Two-sided Dirac bounds for a muon bound to an exponential Ni nucleus

In the continuum in three dimensions (ħ = c = 1, unit mass), the radial Dirac equations are G′ + κG/r = (1 + E − V)F and F′ − κF/r = (1 − E + V)G, with V = −0.204[1/r − (1/r + 0.86)e^(−1.72r)]. This models a fixed nucleus with Z = 28, with rounded parameters and no other forces, and mc² is taken as 105.7 MeV. Bound the lowest level above −1 for κ = −1 (1s1/2), κ = −2 (2p3/2) and κ = 1 (2p1/2). Errors are relative to the binding energy 1 − E.

Bounds are rounded outwards (lower ones down, upper ones up). Errors come from the printed numbers.

Eliminating F shows that Q = ∫[(G′ + κG/r)²/(1 + E − V) + (1 − E + V)G²] dr vanishes on an eigenfunction. Its denominator is positive for E > −1, as V ≤ 0. Completing the square with any guess y(r) for −F/G gives Q ≥ ∫(1 + y²)(L − E)G² dr, where L = V + (1 − y² + y′ − 2κy/r)/(1 + y²). So E ≥ inf L. Since Q falls as E rises, any G with Q < 0 at a trial energy under 1 puts a level below it (Talman's minimax). Averages are taken in G². From a simple start, and with coefficients from convex optimization, each step adds the term that does best and can be rounded and proved in interval arithmetic, with near ties going to the shorter formula. A few of the others, picked by rank, are compared with it, using unrounded and uncertified optima. The tables give L at a few radii, the lower bound's error, and the time to round and prove it. Errors are measured from the middle of a validated node count's interval.

Take κ = −1 (1s1/2). As V ≥ −0.204/r, E ≥ √(1 − 0.204²) ≥ 0.9789 (12%).
1. With y = 0.1, L = V + (0.99 + 0.2/r)/1.01 ≥ 0.9789, tightest at r ≈ 4.1.
2. Adding r/√(4 + r²) removes 95% of the error. That gain would be 76% as large with e^(−0.5r) and 14% with r/(4 + r²). With y = 0.0037 + 0.0912r/√(4 + r²), y′ + 2y/r = 0.0074/r + 0.1824(6 + r²)/(4 + r²)^(3/2) and L ≥ 0.98111, tightest at r ≈ 6.2.
3. Adding r/√(400 + r²) removes 83% of the error. That gain would be 97% as large with e^(−0.1r) and 77% with 1/(20 + r). With y = 0.00445 + 0.08959r/√(4 + r²) + 0.00297r/√(400 + r²), y′ + 2y/r = 0.0089/r + 0.17918(6 + r²)/(4 + r²)^(3/2) + 0.00594(600 + r²)/(400 + r²)^(3/2) and L ≥ 0.981216, tightest at r ≈ 3.3, 7.6 and 34.
4. Adding r e^(−5r) removes 37% of the error. That gain would be 62% as large with r/(0.04 + r²) and 15% with r/√(0.04 + r²). With y = 0.00395 + 0.090067r/√(4 + r²) + 0.00297r/√(400 + r²) − 0.0245r e^(−5r), y′ + 2y/r = 0.0079/r + 0.180134(6 + r²)/(4 + r²)^(3/2) + 0.00594(600 + r²)/(400 + r²)^(3/2) + 0.0245(5r − 3)e^(−5r) and L ≥ 0.981224, tightest at r ≈ 0.81, 3.2, 7.7 and 34.
A node count gives 0.98123781 < E < 0.98123782.
step | L(1) | L(3.7) | L(7.3) | L(13) | L(20) | error | time
1 | 1.0422 | 0.9790 | 0.9794 | 0.9797 | 0.9799 | 12% | 20 ms
2 | 0.98135 | 0.98119 | 0.98113 | 0.98132 | 0.98152 | 0.68% | 0.1 s
3 | 0.981250 | 0.981220 | 0.981217 | 0.981232 | 0.981229 | 0.12% | 0.3 s
4 | 0.981263 | 0.981230 | 0.981225 | 0.981239 | 0.981237 | 0.074% | 0.5 s
G = r e^(−0.18r) has ⟨V⟩ ≈ −0.0347104 and ⟨0.18²/(1.98137 − V)⟩ ≈ 0.0160730, whose sum is below −0.01863, so E ≤ 0.98137 (0.70%). G = r e^(−0.187√(r² + 2.25)) has ⟨V⟩ ≈ −0.034750425 and ⟨(0.187r/√(2.25 + r²))²/(1.9812433 − V)⟩ ≈ 0.015993642, whose sum is below −0.0187567, so E ≤ 0.9812433 (0.029%). The Schrödinger equation gives about 0.9813357, rest mass included, which these bounds exclude even without the node count.

Take κ = −2 (2p3/2). As V ≥ −0.204/r, E ≥ √(1 − (0.204/2)²) ≥ 0.9947843 (0.074%).
1. With y = 0.051133, y′ + 4y/r = 0.204532/r and L ≥ 0.9947843, tightest at r ≈ 9.9.
A node count gives 0.994788132 < E < 0.994788133.
step | L(6) | L(14) | L(23) | L(36) | L(60) | error | time
1 | 0.9947911 | 0.9947844 | 0.9947844 | 0.9947844 | 0.9947844 | 0.074% | 30 ms
G = r² e^(−0.1r) has ⟨V⟩ ≈ −0.010196647 and ⟨0.1²/(1.994791 − V)⟩ ≈ 0.004987604, whose sum is below −0.005209, so E ≤ 0.994791 (0.055%). G = r^2.01 e^(−0.103r) has ⟨V⟩ ≈ −0.0104500747 and ⟨(0.01/r − 0.103)²/(1.99478824 − V)⟩ ≈ 0.0052383083, whose sum is below −0.00521176, so E ≤ 0.99478824 (0.0021%).

Take κ = 1 (2p1/2).
1. With y = −1.38/r + 0.048, y′ − 2y/r = 4.14/r² − 0.096/r and L ≥ 0.99446, tightest at r ≈ 19.
2. Adding r/(2 + r) removes 99% of the error. That gain would be 99.7% as large with 1/(1 + r). With y = −1.368/r − 0.01494 + 0.066322r/(2 + r), y′ − 2y/r = 4.104/r² + 0.02988/r − 0.132644(1 + r)/(2 + r)² and L ≥ 0.9947336, tightest at r ≈ 18 and ∞.
3. Adding r e^(−0.5r) removes 62% of the error. That gain would be 68% as large with r/√(400 + r²). With y = −1.377/r − 0.01004 + 0.061412r/(2 + r) + 0.000686r e^(−0.5r), y′ − 2y/r = 4.131/r² + 0.02008/r − 0.122824(1 + r)/(2 + r)² − 0.000343(2 + r)e^(−0.5r) and L ≥ 0.9947355, tightest at r ≈ 11 and 26.
A node count gives 0.994736646 < E < 0.994736647.
step | L(6) | L(13) | L(22) | L(35) | L(60) | error | time
1 | 0.99771 | 0.99462 | 0.99448 | 0.99466 | 0.99490 | 5.3% | 0.1 s
2 | 0.9947546 | 0.9947353 | 0.9947341 | 0.9947354 | 0.9947360 | 0.058% | 0.3 s
3 | 0.9947481 | 0.9947359 | 0.9947357 | 0.9947358 | 0.9947361 | 0.022% | 0.4 s
G = r² e^(−0.1r) has ⟨V⟩ ≈ −0.010196647 and ⟨(3/r − 0.1)²/(1.9947442 − V)⟩ ≈ 0.004940753, whose sum is below −0.0052558, so E ≤ 0.9947442 (0.14%). G = r^1.98 e^(−0.103r) has ⟨V⟩ ≈ −0.0106079171 and ⟨(2.98/r − 0.103)²/(1.99473675 − V)⟩ ≈ 0.0053446638, whose sum is below −0.00526325, so E ≤ 0.99473675 (0.0020%).

Without the node counts, the best bounds above put E(−2) − E(−1) between 1.4312 and 1.4338 MeV, and E(1) − E(−2) between −0.00558 and −0.00502 MeV, which fixes the sign of this spin–orbit splitting.